Frustrating spins 1/2 and 1 on a pair of butterflies sharing a wing tip

Sites 1, 2, 3, 5, 6, 7 have spin s = 1; site 4 has spin s = 1/2. H = Σ J Sᵢ·Sⱼ over 10 bonds:
J = 2 on 2–3, 6–7
J = 1 on 1–2, 1–4, 4–5, 5–6
J = x on 1–3, 2–4, 4–6, 5–7
As x rises from 0, bound the first point x* at which the ground state's total spin changes.

Bounds are rounded outwards (lower ones down, upper ones up), and the intercepts and slopes of the states' lines are rounded up.

Write H = A + xB. For x ≤ 0, Lieb–Mattis applies to the sublattices {1,3,5,7} and {2,4,6}, of spins 4×1 = 4 and 2×1 + 1/2 = 5/2, so S = 3/2. Let E be the lowest energy with S = 3/2, and F that of the other 6 sectors. Certified diagonalization (<0.1 s) gives, at x = 0:
S | multiplets | energy ≥ | slope ⟨B⟩ ≤
1/2 | 51 | −10.282 | 2.096
3/2 | 76 | −10.685 | 2.282
5/2 | 69 | −8.610 | 2.239
7/2 | 44 | −5.670 | 2.522
9/2 | 20 | −2.538 | 2.330
The 2 sectors left out have energy ≥ 2.219.

Split B into solvable pieces, with S(…) summing spins:
  S₄·S(2,6) ≥ −(1/2)×(2 + 1) = −1.5
  S₁·S₃ ≥ −1×(1 + 1) = −2; likewise S₅·S₇
So B ≥ −1.5 − 2×2 = −5.5. By Weyl, F ≥ −10.282 − 5.5x while E's state at x = 0 gives E ≤ −10.684 + 2.282x, so x* ≥ 0.402/7.782 ≥ 0.0516.

E and F are concave, so they lie above their chords and below their states' lines ⟨A⟩ + x⟨B⟩. The spin holds while one of E's lines is under F's chords, and has changed once one of F's lines is under E's chords.
x = 2: E ≥ −13.546 with line −4.736 − 4.404x, and F ≥ −12.951 (S = 1/2) with line −5.076 − 3.936x.
  −10.684 + 2.282x minus F's chord is −0.402 at 0 and 6.831 at 2, so x* ≥ 2×0.402/7.233 ≥ 0.11.
x = 1: E ≥ −9.909 with line −7.881 − 2.026x, and F ≥ −9.648 (S = 1/2) with line −7.694 − 1.952x.
  −10.684 + 2.282x minus F's chord is −0.402 at 0 and 1.246 at 1, so x* ≥ 1×0.402/1.648 ≥ 0.24.
x = 0.5: E ≥ −9.755 with line −10.347 + 1.188x, and F ≥ −9.451 (S = 1/2) with line −9.946 + 0.992x.
  [0, 0.5] is safe: at worst, where two of E's lines meet at 0.337/1.094, −9.981 < −9.771.
  −10.347 + 1.188x minus F's chord is −0.302 at 0.5 and 0.489 at 1, so x* ≥ 0.5 + 0.5×0.302/0.791 ≥ 0.69.
x = 0.8: E ≥ −9.642 with line −9.156 − 0.605x, and F ≥ −9.381 (S = 1/2) with line −8.841 − 0.674x.
  [0.5, 0.8] is safe: at worst, where two of E's lines meet at 1.191/1.793, −9.557 < −9.413.
  [0.8, 1] is safe: at worst, where two of E's lines meet at 1.275/1.421, −9.698 < −9.511.
  −7.881 − 2.026x minus F's chord is −0.259 at 1 and 1.018 at 2, so x* ≥ 1 + 1×0.259/1.277 ≥ 1.20.
x = 1.5: E ≥ −11.4675 with line −5.7263 − 3.8273x, and F ≥ −11.0846 (S = 1/2) with line −5.8961 − 3.4589x.
  [1, 1.5] is safe: at worst, where two of E's lines meet at 2.1547/1.8013, −10.304 < −10.212.
  [1.5, 2] is safe: at worst, at 1.5, −11.467 < −11.085.

So S = 3/2 for every x up to 2, and x* is larger, if it exists. Classical spins start to cant near 0.453. Further diagonalization finds a ground state with S = 3/2 at x = 3, 5 and 10.